Weighted Anderson clusters for a spin-1 Heisenberg strip with three sites and two triangles per cell

Each cell n ∈ ℤ has spins aₙ, bₙ and cₙ of length 1 (ħ = 1), and

H = Σₙ [aₙ·bₙ + aₙ·cₙ + aₙ·aₙ₊₁ + bₙ·cₙ + cₙ·aₙ₊₁].

Bound the ground-state energy per cell, e, by sharing each coupling among its copies in a finite cluster, equally and then optimally.

Gaps come from the printed, rounded bounds.

If the translates of K add up to H, then e is at least K's lowest level. All bounds are verified and rounded outwards. On the consecutive sites b₁, c₁, a₂, b₂, c₂, a₃ (written b₁…a₃), equal shares give

K = a₂·b₂ + a₂·c₂ + a₂·a₃ + (1/2) (b₁·c₁ + b₂·c₂ + c₁·a₂ + c₂·a₃).

The lowest sectors of K begin at −4.729 for total spin 0 (15 multiplets), −4.734 for 1 (36), −4.313 for 2 (40) and −3.808 for 3 (29). So e ≥ −4.734.

The lowest multiplet has ⟨b₁·c₁⟩ = −1.81 and ⟨b₂·c₂⟩ = −0.50; ⟨c₁·a₂⟩ = −0.83 and ⟨c₂·a₃⟩ = −0.50. To first order, moving part of a positive coupling to a copy with a higher mean raises the level. Optimizing and rounding gives

K = a₂·b₂ + a₂·c₂ + a₂·a₃ + b₂·c₂ + 0.5 c₁·a₂ + 0.5 c₂·a₃.

The lowest sectors of K begin at −4.646 for total spin 0, −4.646 for 1, −4.646 for 2 and −4.264 for 3. So e ≥ −4.646. These shares leave b₁ out altogether.

Matrix-product states of bond dimension χ give e ≤ −3.935 (χ = 2), −4.117 (χ = 4), −4.207 (χ = 8), −4.228 (χ = 16) and −4.234 (χ = 32 to 48). For 8 of the 13 clusters tried, picked by their results, the table has the lower bound with equal shares, that level's total spin, and the bound with optimized shares. A gap is the distance to −4.234 as a fraction of |e| ≈ 4.234.

cluster | spins | states | equal shares | total spin | gap | optimized | gap | time
a₁…a₂ | 4 | 81 | −5 | 0 | 18% | −5 | 18% | 0.01 s
c₁…a₃ | 5 | 243 | −4.646 | 1 | 9.7% | −4.646 | 9.7% | 0.01 s
b₁…a₃ | 6 | 729 | −4.734 | 1 | 12% | −4.646 | 9.7% | 0.04 s
a₁…a₃ | 7 | 2187 | −4.436 | 1 | 4.8% | −4.344 | 2.6% | 0.1 s
b₁…b₃ | 7 | 2187 | −5.047 | 0 | 19% | −4.559 | 7.7% | 0.07 s
c₁…c₃ | 7 | 2187 | −4.801 | 0 | 13% | −4.573 | 8.0% | 0.07 s
c₁…a₄ | 8 | 6561 | −4.486 | 0 | 6.0% | −4.344 | 2.6% | 0.3 s
b₁…a₄ | 9 | 19683 | −4.471 | 0 | 5.6% | −4.318 | 2.0% | 0.8 s

So −4.318 ≤ e ≤ −4.234. The lower bound comes from the row b₁…a₄, by a separate certificate that is not printed. The cluster c₁…c₃, which cuts a₁·c₁, a₁·a₂, b₁·c₁ on the left and a₃·a₄, c₃·a₄ on the right, leaves an optimized gap of 0.339, which is 3.1 times the 0.110 of a₁…a₃, which cuts a₀·a₁, c₀·a₁ on the left and a₃·b₃, a₃·c₃, a₃·a₄ on the right.

On b₁…a₄, the rounded shares below, listed from left to right, prove e ≥ −4.319. This cluster's −4.318 in the table above uses the shares before rounding. At the optimum, some state of the lowest level gives all copies of a term one mean. The means are uncertified.

term | copies' means at equal shares | new shares | common mean at the optimum | trial state
aₙ·bₙ | −1.01, −1.31 | 0.32, 0.68 | −1.088 | −1.056
aₙ·cₙ | −0.67, 0.87 | 0.51, 0.49 | 0.757 | 0.709
aₙ·aₙ₊₁ | −0.82, −1.31 | 0.55, 0.45 | −1.110 | −0.976
bₙ·cₙ | −1.76, −0.88, −1.50 | 0.24, 0.39, 0.37 | −1.597 | −1.601
cₙ·aₙ₊₁ | −1.01, −0.40, −1.50 | 0.24, 0.64, 0.12 | −1.280 | −1.310

With coupling J on cₙ·aₙ₊₁, the cluster b₁…a₃ has these rounded best shares. The upper bounds use χ ≤ 16.

J | equal-share bound | shares of bₙ·cₙ | cₙ·aₙ₊₁ | e ≥ | e ≤
0.25 | −4.468 | 0, 1 | 0.125, 0.125 | −4.044 | −3.527
0.5 | −4.498 | 0, 1 | 0.25, 0.25 | −4.175 | −3.648
1.5 | −5.381 | 0, 1 | 0.75, 0.75 | −5.281 | −4.930
2 | −6.116 | 0, 1 | 1, 1 | −6 | −5.694